Two bosons and an impurity in a one-dimensional trap

Two identical bosons A of mass 6 and an atom B of mass 1 move on a continuous line, each in a harmonic trap with ħ = ω = 1. Pairs repel by gδ(x − x′), with g(AA) = 0.5 and g(AB) = 3. E is the third level of odd parity of the internal motion, without the centre of mass's ½.

Bounds are rounded outwards (lower ones down, upper ones up). Gaps come from the printed numbers.

In mass-scaled coordinates this is a plane oscillator, where a pair of reduced mass μ makes a δ line of strength γ = g√μ: 0.5√3 = 0.86603 for AA and 3√(6/7) = 2.7775 for AB. Each ordering fills a wedge of angle φ, with cos²φ = 3 × (6/7)/6² = 1/14 (74.50°) for AAB and cos²φ = (6/7) × (6/7)/1² = 36/49 (31.00°) for ABA. Free levels are 2, 4, 4, 6, 6, 6, 8, 8, …, and hard cores on all three pairs give 1 + 360°/74.50° in AAB, so 4 ≤ E ≤ 5.833.

In the free states with (3, 0) and (1, 2) quanta along and across AA, √π V = 0.86603 × [[1, 0], [0, 1/2]] + 2 × 2.7775 × [[0.0927, −0.0944], [−0.0944, 0.2987]] ≈ [[1.381, −0.524], [−0.524, 2.092]], with eigenvalues 1.103 and 2.370, so first order estimates 4 + 2.370/√π = 5.337.

Weinstein weakens each line by letting it act on only n Hermite modes. With G their free resolvent, each negative eigenvalue of 1/γ + G(ε) is a level lifted above ε. Take ε = 4.4 and the mode x exp(−x²/2), which leaves 2.9 for the motion across. On one line G = Γ(−1.2)/2Γ(−0.7) = −0.5675. Between lines whose directions differ by θ, √π G = Σⱼ C(2j, j) 4⁻ʲ cos²ʲ⁻¹θ (cos²θ − 2j sin²θ)/(2j + 2 − ε):
AA and AB, θ = 74.50°: √(1/14) × [−1/2.4 + (25/28)/0.4 − (153/1568)/1.6 − (55/6272)/3.6 − 0.000733/5.6 + …], so the whole series gives G = 0.2642
AB and the other AB, θ = 180° − 31.00°: −√(36/49) × [−1/2.4 − (5/49)/0.4 − (216/2401)/1.6 − (2430/16807)/3.6 − 0.150/5.6 + …], so G = 0.4128.
On AA and the normalized sum of the AB modes (whose coupling to AA gains √2), 1/γ + G = [[1.1547 − 0.5675, 0.3736], [0.3736, 0.3600 − 0.5675 + 0.4128]], with eigenvalues −0.023 and 0.816. Of three free levels under 4.4, two can stay, so E ≥ 4.4. At 4.45, [[0.676, 0.322], [0.322, 0.278]] lifts zero of three, too few.

Rayleigh–Ritz with polynomials in each wedge's polar coordinates gives upper bounds. Gaps are relative to the shift from 4, about 0.710.
n | trial functions | lower | upper | gap | time
1 | hard cores | 4.40 | 5.84 | 203% | 80 ms
2 | 12 | 4.70 | 5.02 | 45% | 90 ms
4 | 40 | 4.70977 | 4.71008 | 0.044% | 0.11 s
8 | 84 | 4.7097988 | 4.7098004 | 0.00023% | 0.14 s
16 | 180 | 4.70979983 | 4.70979995 | 1.7×10⁻⁵% | 0.32 s
So 4.70979983 ≤ E ≤ 4.70979995. Eight modes give 4.412 without AA (whose trial ⟨V⟩ is 0.258) and 4.355 without AB (whose trial ⟨V⟩ is 0.158).

The same methods enclose the other low levels of this symmetry.
level | free | bounds (lower at n = 8) | all cores hard
lowest | 2 | [2.497249, 2.497256] | 1 + 180°/74.50° ≈ 3.416 in AAB
second | 4 | [4.433138, 4.433155] | 3 + 180°/74.50° ≈ 5.416 in AAB
fourth | 6 | [6.391351, 6.391385] | 5 + 180°/74.50° ≈ 7.416 in AAB
fifth | 6 | [6.672148, 6.672154] | 3 + 360°/74.50° ≈ 7.832 in AAB
sixth | 6 | [6.955156, 6.955161] | 1 + 540°/74.50° ≈ 8.248 in AAB

Scaling all couplings:
g(AA), g(AB) | lower at n = 16 | upper
0.05, 0.3 | 4.1216411 | 4.1216412
0.25, 1.5 | 4.4541678 | 4.4541679
1, 6 | 5.0187030 | 5.0187036
5, 30 | 5.6000063 | 5.6000067